Is there a bond in the 7iγ state of an electron and the charges 1 and 2/3?

An electron in ℝ³ has H = −½Δ − 1/r_A − 2/(3r_B) in atomic units, with A and B fixed R apart. In ξ = (r_A+r_B)/R and η = (r_B−r_A)/R, the level that becomes 7i in the united atom, 7iγ, has axial angular momentum m = 4, no node in ξ and 2 nodes in η. With its energy E(R), does W = E + 2/(3R) have a well, or dip under its limit at infinite R?

Bounds are rounded outwards (lower ones down, upper ones up), with the well's depth rounded down and distances after "good to" up. The percentage comes from the printed numbers.

5gγ, 6hγ and 7iγ never cross, so at large R they end at −1/50 (n = 5 on A), −1/72 (n = 6 on A) and −1/98 (n = 7 on A), 7iγ with parabolic numbers n₁ = 0, n₂ = 2. There W ≈ −1/98 − 14/R² + 392/R³ (uncertified), which attracts at long range through the n = 7 state's dipole in the field of charge 2/3.

With E = −2p²/R², 2r_Ar_B(H−E) is the sum of X = −∂(ξ²−1)∂ + 16/(ξ²−1) + p²(ξ²−1) − (5/3)Rξ on ξ > 1 and Y = −∂(1−η²)∂ + 16/(1−η²) + p²(1−η²) − (1/3)Rη on |η| < 1. X's lowest eigenvalue α and Y's third β grow with p and cancel at the level, so 7iγ lies above a trial energy exactly when α + β > 0 there. On Laguerre and Legendre series, X and Y are diagonal plus a sum of squares. Dropping the squares beyond a cut gives exact floors under α and β, and zeroing the coefficients beyond it gives ceilings.
An uncertified scan of the curve suggests three distances, and their energies the trial value W = −0.0127, where p² = (1/3)R + 0.00635R²:
R = 60, p² ≈ 42.860: α ≥ −71.4 and β ≥ 71.8, so α + β ≥ 0.4.
R = 80, p² ≈ 67.307: α ≤ −90.6 and β ≤ 90.3, so α + β ≤ −0.3.
R = 100, p² ≈ 96.833: α ≥ −110 and β ≥ 113, so α + β ≥ 3.
So W is under −0.0127 at 80 but above it at 60 and 100, and has a minimum between. Shorter cuts at N Laguerre and L Legendre terms show how many that takes:
N | L | W(60) ≥ | W(80) ≤ | W(100) ≥ | well? | time
2 | 4 | −0.02193 | −0.01187 | −0.03248 | undecided | 9 ms
2 | 6 | −0.01423 | −0.01258 | −0.01999 | undecided | 10 ms
2 | 8 | −0.01315 | −0.01270 | −0.01306 | undecided | 10 ms
3 | 10 | −0.01257 | −0.01277 | −0.01222 | yes | 10 ms
4 | 12 | −0.01255 | −0.01277 | −0.01218 | yes | 10 ms

Closer triples narrow it. W(72) is at least 9.0×10⁻⁶ under W(70) and 4.4×10⁻⁶ under W(74). W(72.4) is at least 2.4×10⁻⁹ under W(72.2) and 1.2×10⁻⁷ under W(72.6). So a minimum lies within 0.2 of 72.4, where W ≤ −0.01286.

Here are more enclosures along 7iγ. The kinetic energy T, and W's slope, which the virial theorem gives as −(W+T)/R from unrounded values, are uncertified.
R | E | W + 1/98 | T | slope
43 | [−0.02580, −0.02579] | [−0.00010, −0.00008] | 0.0207 | −0.00024
58 | [−0.02392, −0.02391] | [−0.00223, −0.00221] | 0.0165 | −7.0×10⁻⁵
72 | [−0.02213, −0.02212] | [−0.00267, −0.00265] | 0.0129 | −1×10⁻⁶
90 | [−0.01992, −0.01991] | [−0.00231, −0.00229] | 0.00963 | 3.2×10⁻⁵
120 | [−0.01714, −0.01713] | [−0.00139, −0.00137] | 0.00862 | 2.5×10⁻⁵
180 | [−0.01439, −0.01438] | [−0.00049, −0.00047] | 0.00896 | 9.6×10⁻⁶
250 | [−0.01308, −0.01307] | [−0.00021, −0.00019] | 0.0100 | 1.6×10⁻⁶

To cover the gaps between these points, note that the product RE falls as R grows, with slope −T. So a floor under E at R keeps W ≥ −0.015 inwards as far as (RE + 2/3)/(−0.015):
E(250) ≥ −0.0131 gives RW ≥ −3.275 + 2/3, good to 174.
E(174) ≥ −0.0146 gives RW ≥ −2.5404 + 2/3, good to 125.
E(125) ≥ −0.0168 gives RW ≥ −2.1 + 2/3, good to 96.
E(96) ≥ −0.0193 gives RW ≥ −1.8528 + 2/3, good to 80.
E(80) ≥ −0.0212 gives RW ≥ −1.696 + 2/3, good to 69.
E(69) ≥ −0.0226 gives RW ≥ −1.5594 + 2/3, good to 59.6.
E(59.6) ≥ −0.0238 gives RW ≥ −1.41848 + 2/3, good to 50.2.
E(50.2) ≥ −0.025 gives RW ≥ −1.255 + 2/3, good to 40.
E(40) ≥ −0.0262 gives RW ≥ −1.048 + 2/3, good to 26.
E(26) ≥ −0.0276 gives RW ≥ −0.7176 + 2/3, good to 4.
E(4) ≥ −0.0284 gives RW ≥ −0.1136 + 2/3, good to 0.
That is 11 steps. W ≥ −0.0133 takes 23 steps (0.3 s). W ≥ −0.01293 takes 57 steps (0.9 s).

So the least W for R ≤ 250 is in [−0.01293, −0.01286], a gap of 2.6% of the depth 0.00265 that comes next. 7iγ is bound by at least 0.00265 hartree (0.072 eV) against −1/98. Multiplying both charges by t, at R/t, multiplies E by t² and the repulsion by t³, so it stays bound for t < 1 + 0.00265×72.4/(2/3), which is at least 1.28.